Casimir bounds for V₈Cr₄ as a 12-site fragment of the face-centred cubic lattice

Sites 1, 5, 8, 12 are Cr³⁺ (s = 3/2); sites 2, 3, 4, 6, 7, 9, 10, 11 are V⁴⁺ (s = 1/2). H = Σ J Sᵢ·Sⱼ over 19 bonds (model values, cm⁻¹):
J = 100 on 3–4, 9–10
J = 40 on 2–6, 3–7, 4–7, 6–7, 6–9, 6–10, 7–11
J = 20 on 2–5, 3–8, 4–8, 5–6, 5–9, 5–10, 7–8, 8–11
J = 16 on 1–5, 8–12
Bound E₀, the lowest of its 65,536 energies, by splitting H into solvable pieces.

Bounds are rounded outwards (lower ones down, upper ones up). Gaps, the slack and its shares come from the printed numbers.

If H is a sum of pieces, E₀ is at least the sum of their lowest eigenvalues. S(A) sums the spins on the sites A, so S(A)² = Σ s(s+1) + 2Σ Sᵢ·Sⱼ. Two such spins of sizes a and b, coupled to c (written a ⊗ b → c), have S(A)·S(B) = [c(c+1) − a(a+1) − b(b+1)]/2. Images are under the 8 symmetries generated by (9 10), (3 4) and (1 12)(2 11)(3 9)(4 10)(5 8)(6 7).

Minimizing each bond, E₀ ≥ −2×16×(3/2)×(3/2 + 1) − 8×20×(1/2)×(3/2 + 1) − 7×40×(1/2)×(1/2 + 1) − 2×100×(1/2)×(1/2 + 1) = −680. That would need S₅·S(1,2,6,9,10) = −3.75 − 4×1.25 = −8.75, below its minimum −6.75.

A star is a site with some of its neighbours. A linear program shares the couplings among stars:
  20 S₆·S(2,5,7,9,10) ≥ −20×(1/2)×(7/2 + 1) = −45; likewise S₇·S(3,4,6,8,11)
  20 S₃·S(4,7,8) ≥ −20×(1/2)×(5/2 + 1) = −35; likewise S₄·S(3,7,8), S₉·S(5,6,10) and S₁₀·S(5,6,9)
  20 S₂·S(5,6) ≥ −20×(1/2)×(2 + 1) = −30; likewise S₁₁·S(7,8)
  16 S₁·S₅ ≥ −16×(3/2)×(3/2 + 1) = −60; likewise S₈·S₁₂
  60 S₃·S₄ ≥ −60×(1/2)×(1/2 + 1) = −45; likewise S₉·S₁₀
Pairs in several pieces get their full J: 2×20 = 40 on 2–6, 3–7, 6–7; 60 + 2×20 = 100 on 3–4 (and pairs equivalent by symmetry). So E₀ ≥ −2×45 − 4×35 − 2×30 − 2×60 − 2×45 = −500. No weights do better: ⟨Sᵢ·Sⱼ⟩ = −3.75 on 1–5, 8–12; −0.75 on 2–5, 2–6, 3–4, 3–8, 4–8, 5–6, 5–9, 5–10, 7–8, 7–11, 8–11, 9–10; −0.25 on 3–7, 4–7, 6–7, 6–9, 6–10 obeys all such inequalities at this energy. But it makes S(3,4,7)² = 2.25 + 2×(−0.75 − 2×0.25) = −0.25, below its minimum 0.75.

Adding triangles and tetrahedra:
  10 S(2,5,6)² ≥ 10×(1/2)×(3/2) = 7.5; likewise S(7,8,11)²
  20 S(3,4,7)² ≥ 20×(1/2)×(3/2) = 15; likewise S(6,9,10)²
  10 S(3,4,8)² ≥ 10×(1/2)×(3/2) = 7.5; likewise S(5,9,10)²
  20 S₆·S(2,7) ≥ −20×(1/2)×(1 + 1) = −20; likewise S₇·S(6,11)
  16 S₁·S₅ ≥ −16×(3/2)×(3/2 + 1) = −60; likewise S₈·S₁₂
  40 S₃·S₄ ≥ −40×(1/2)×(1/2 + 1) = −30; likewise S₉·S₁₀
Pairs in several pieces get their full J: 2×20 = 40 on 2–6, 6–7; 2×40 + 20 = 100 on 3–4 (and pairs equivalent by symmetry). Subtract the squares' s(s+1) terms, 200×0.75 + 40×3.75 = 300. So E₀ ≥ 2×7.5 + 2×15 + 2×7.5 − 2×20 − 2×60 − 2×30 − 300 = −460. Bicliques such as S(5,6)·S(2,9,10) gain nothing.

S(A)², S(B)² and S(A)·S(B) commute, so mixed pieces are solvable too, bonded or not:
  20 S(2,6)·S(5,7) + 20 S(2,6)² is least at 1 ⊗ 2 → 1: 20×(−3) + 20×2 = −20 [2 images]
  20 S(3,4)·S(7,8) + 30 S(3,4)² is least at 1 ⊗ 2 → 1: 20×(−3) + 30×2 = 0 [2 images]
  10 S(3,4,7)² ≥ 10×(1/2)×(3/2) = 7.5; likewise S(6,9,10)²
  16 S₁·S₅ ≥ −16×(3/2)×(3/2 + 1) = −60; likewise S₈·S₁₂
  −20 S₂·S₇ ≥ −20×(1/2)×(1/2) = −5; likewise S₆·S₁₁
  20 S₃·S₄ ≥ −20×(1/2)×(1/2 + 1) = −15; likewise S₉·S₁₀
Pairs in several pieces get their full J: 20 − 20 = 0 on 2–7; 60 + 2×20 = 100 on 3–4; 2×20 = 40 on 3–7, 6–7 (and pairs equivalent by symmetry). Subtract the squares' s(s+1) terms, 260×0.75 = 195. So E₀ ≥ −2×20 + 2×7.5 − 2×60 − 2×5 − 2×15 − 195 = −380.

Any state's mean energy bounds E₀ from above. A collinear state with 3, 5, 7, 9, 11, 12 down frustrates 2–6, 3–7, 4–8, 5–9, 6–10, 7–11 and gives −2×36 − 2×25 − 6×15 − 3×10 + 4×10 + 2×15 = −172. In a coupled state Sᵢ acts as gᵢS(A) (projection theorem), with g = 1 at first. Joining A to B adds the energy K times the product S(A)·S(B), where K = Σ J gᵢgⱼ over the bonds between them:
  Align S(1,2) to 2: g = 1/4 for s = 1/2 and 3/4 for s = 3/2.
  Align S(11,12) to 2: g = 1/4 for s = 1/2 and 3/4 for s = 3/2.
  S₉ with S₁₀, 1/2 ⊗ 1/2 → 0: product (0 − 0.75 − 0.75)/2 = −0.75, K = 100, energy −75.
  S₆ with S₇, 1/2 ⊗ 1/2 → 0: product (0 − 0.75 − 0.75)/2 = −0.75, K = 40, energy −30.
  S₃ with S₄, 1/2 ⊗ 1/2 → 0: product (0 − 0.75 − 0.75)/2 = −0.75, K = 100, energy −75.
  S₈ with S(11,12), 3/2 ⊗ 2 → 1/2: product (0.75 − 3.75 − 6)/2 = −4.5, K = 20×(1/4) + 16×(3/4) = 17, energy −76.5; g scales by (3.75 − 4.5)/0.75 = −1 and 2.
  S₅ with S(8,11,12), 3/2 ⊗ 1/2 → 2: product (6 − 3.75 − 0.75)/2 = 0.75, K = 0, energy 0; g scales by (3.75 + 0.75)/6 = 3/4 and 1/4.
  S(1,2) with S(5,8,11,12), 2 ⊗ 2 → 0: product (0 − 6 − 6)/2 = −6, K = 16×(3/4)×(3/4) + 20×(1/4)×(3/4) = 12.75, energy −76.5.
So E₀ ≤ −2×75 − 30 − 2×76.5 = −333, with S = 0.

method | certified E₀ | relative gap to −341.21
19 bonds | ≥ −680.00 | 99.3%
+ 122 stars | ≥ −500.00 | 47%
+ 12 triangles and tetrahedra | ≥ −460.00 | 35%
+ 12 bicliques | ≥ −460.00 | 35%
12 pieces as above | ≥ −380.00 | 11%
best mixed pieces found on pairs, ≤ 6 connected sites, stars or bicliques (0.2 s) | ≥ −358.90 | 5.2%
SDP, ⟨O†O⟩ ≥ 0 for O linear in the spins (26 moments, <0.1 s) | ≥ −417.51 | 22%
SDP, O quadratic (510 moments, 0.5 s) | ≥ −342.73 | 0.45%
collinear | ≤ −172.00 | 50%
coupled | ≤ −333.00 | 2.4%
matrix-product state (12 multiplets kept, S = 0, 1 s) | ≤ −341.21 | 0

Uncertified ⟨Sᵢ·Sⱼ⟩, averaged over images, in the matrix-product state (coupled state in brackets): −3.50 (−3.38) on 1–5, −0.77 (−1.13) on 2–5, −0.25 (0.00) on 2–6, −0.75 (−0.75) on 3–4, 0.00 (0.00) on 3–7, 0.00 (0.00) on 3–8, −0.15 (0.00) on 5–6, −0.57 (−0.75) on 6–7. The last split's slack, −341.21 + 380 = 38.79, divides among its pieces by how far their means in that state (from unrounded correlations) exceed their minima:
piece | mean | minimum | share with images
20 S(2,6)·S(5,7) + 20 S(2,6)² | −7.1 | −20 | 67%
16 S₁·S₅ | −56.0 | −60 | 21%
−20 S₂·S₇ | −2.6 | −5 | 12%
20 S(3,4)·S(7,8) + 30 S(3,4)² | 0 | 0 | 0%
10 S(3,4,7)² | 7.5 | 7.5 | 0%
20 S₃·S₄ | −15 | −15 | 0%